Lowest level of an undecomino with repulsive walls

· · · A
B C D E
F G H I
J K · ·

In the union of these 11 unit squares, a particle has the energy ∫|∇ψ|² + ∮αψ², so that ∂ψ/∂n + αψ = 0 on the boundary. Here α = 3 on every wall. Bound the lowest eigenvalue λ, in the continuum. Where is the coarse lower bound's slack?

Bounds are rounded outwards (lower ones down, upper ones up). Gaps come from the printed bounds.

A constant ψ gives λ ≤ (3×16)/11 = 48/11. Along a straight run of squares, the energy per unit probability is at least the lowest level of an interval with the same length and end coefficients.

direction | runs | length | α at the ends | level ≥
along x | A | 1 | 3, 3 | 3.906
along x | BCDE, FGHI | 4 | 3, 3 | 0.455
along x | JK | 2 | 3, 3 | 1.421
along y | AEI, BFJ, CGK | 3 | 3, 3 | 0.741
along y | DH | 2 | 3, 3 | 1.421

No square's two runs are cheaper than B's, so slicing gives λ ≥ 1.196.

From above, try a piecewise bilinear ψ with these corner values:

 ·  ·  ·  0  0
 1  5  6  4  2
 5 16 17 11  3
 5 14  8  4  1
 1  4  1  ·  ·

Summed over A to K, ∫|∇ψ|² = (64 + 724 + 732 + 598 + 282 + 610 + 268 + 538 + 328 + 546 + 564)/6 = 2627/3 and ∫ψ² = (112 + 1990 + 4722 + 3544 + 1032 + 3904 + 6928 + 3868 + 970 + 1560 + 1920)/36 = 15275/18. The integral of ψ² is 635/3 where α = 3. So λ ≤ 27192/15275 ≤ 1.781.

Hersch's method gives each shared edge its own number p, and adds p∫ψ² over that edge to the energy on one side and −p∫ψ² on the other, which changes nothing in total. Each square then separates into intervals with these Robin coefficients at their ends (α at walls), and λ is at least the lowest square's level. The table gives each interval's two coefficients and its ground state, with rounded constants and coordinates measured within the square, and adds up the exact levels, each rounded down.

square | x ends: ground state | y ends: ground state | level ≥
A | (3, 3): sin(1.98x + 0.58) | (−1.57, 3): sinh(1.52(1−y) + 0.56) | 3.906 − 2.316 = 1.590
B | (3, −0.43): sin(0.821x + 0.27) | (−0.31, 3): sin(0.949(1−y) + 0.31) | 0.674 + 0.900 = 1.574
C | (0.43, 0.11): cos(0.704x − 0.55) | (−0.21, 3): sin(1.04(1−y) + 0.33) | 0.495 + 1.077 = 1.572
D | (−0.11, 0.51): cos(0.550x + 0.20) | (−0.09, 3): sin(1.13(1−y) + 0.36) | 0.302 + 1.278 = 1.580
E | (−0.51, 3): sin(0.718(1−x) + 0.24) | (0.05, 1.57): sin(1.04(1−y) + 0.58) | 0.516 + 1.072 = 1.588
F | (3, −0.34): sin(0.919x + 0.30) | (0.47, 0.31): cos(0.853y − 0.50) | 0.844 + 0.726 = 1.570
G | (0.34, 0.38): cos(0.824x − 0.39) | (0.84, 0.21): cos(0.945y − 0.73) | 0.678 + 0.893 = 1.571
H | (−0.38, 0.64): sin(0.124(1−x) + 0.19) | (3, 0.09): sin(1.25y + 0.39) | 0.015 + 1.558 = 1.573
I | (−0.64, 3): sin(0.494(1−x) + 0.16) | (3, −0.05): sin(1.16y + 0.37) | 0.244 + 1.343 = 1.587
J | (3, −0.26): sin(0.995x + 0.32) | (3, −0.47): sin(0.772y + 0.25) | 0.989 + 0.596 = 1.585
K | (0.26, 3): sin(1.34(1−x) + 0.42) | (3, −0.84): sinh(0.459y + 0.15) | 1.800 − 0.211 = 1.589

Hence λ ≥ 1.570, set by F. Subdividing tightens this. Each row below uses the optimal p on its grid for the lower bound, and Rayleigh–Ritz with piecewise biquadratic functions for the upper one. Graded parts grow as 1:3:5:… from both ends.

parts per side | numbers p | functions | lower | upper | gap/upper | time
1 | 14 | 61 | 1.576 | 1.603 | 1.7% | 7 ms
2 equal | 72 | 209 | 1.5906 | 1.5997 | 0.57% | 20 ms
4 graded | 320 | 769 | 1.5963 | 1.5991 | 0.18% | 30 ms
8 graded | 1344 | 2945 | 1.59824 | 1.59897 | 0.046% | 0.1 s
16 graded | 5504 | 11521 | 1.59877 | 1.59897 | 0.013% | 0.5 s

With undivided squares, the best p makes all 11 levels equal, and their Lagrange multipliers act as probabilities. On the best trial state the 11 inequalities have a total slack of 1.59897 − 1.576 ≈ 0.023. The shares, uncertified, are:

square | multiplier | trial probability | slack
G | 23.2% | 23.2% | 44.8%
C | 14.6% | 15.1% | 1.5%
H | 13.5% | 13.3% | 12.3%
D | 12.3% | 11.9% | 2.0%
F | 11.4% | 11.7% | 1.8%
B | 5.9% | 6.4% | 0.1%
K | 6.2% | 6.0% | 19.5%
J | 4.7% | 4.4% | 0.9%
E | 4.2% | 4.0% | 8.4%
I | 3.5% | 3.6% | 0.2%
A | 0.5% | 0.4% | 8.5%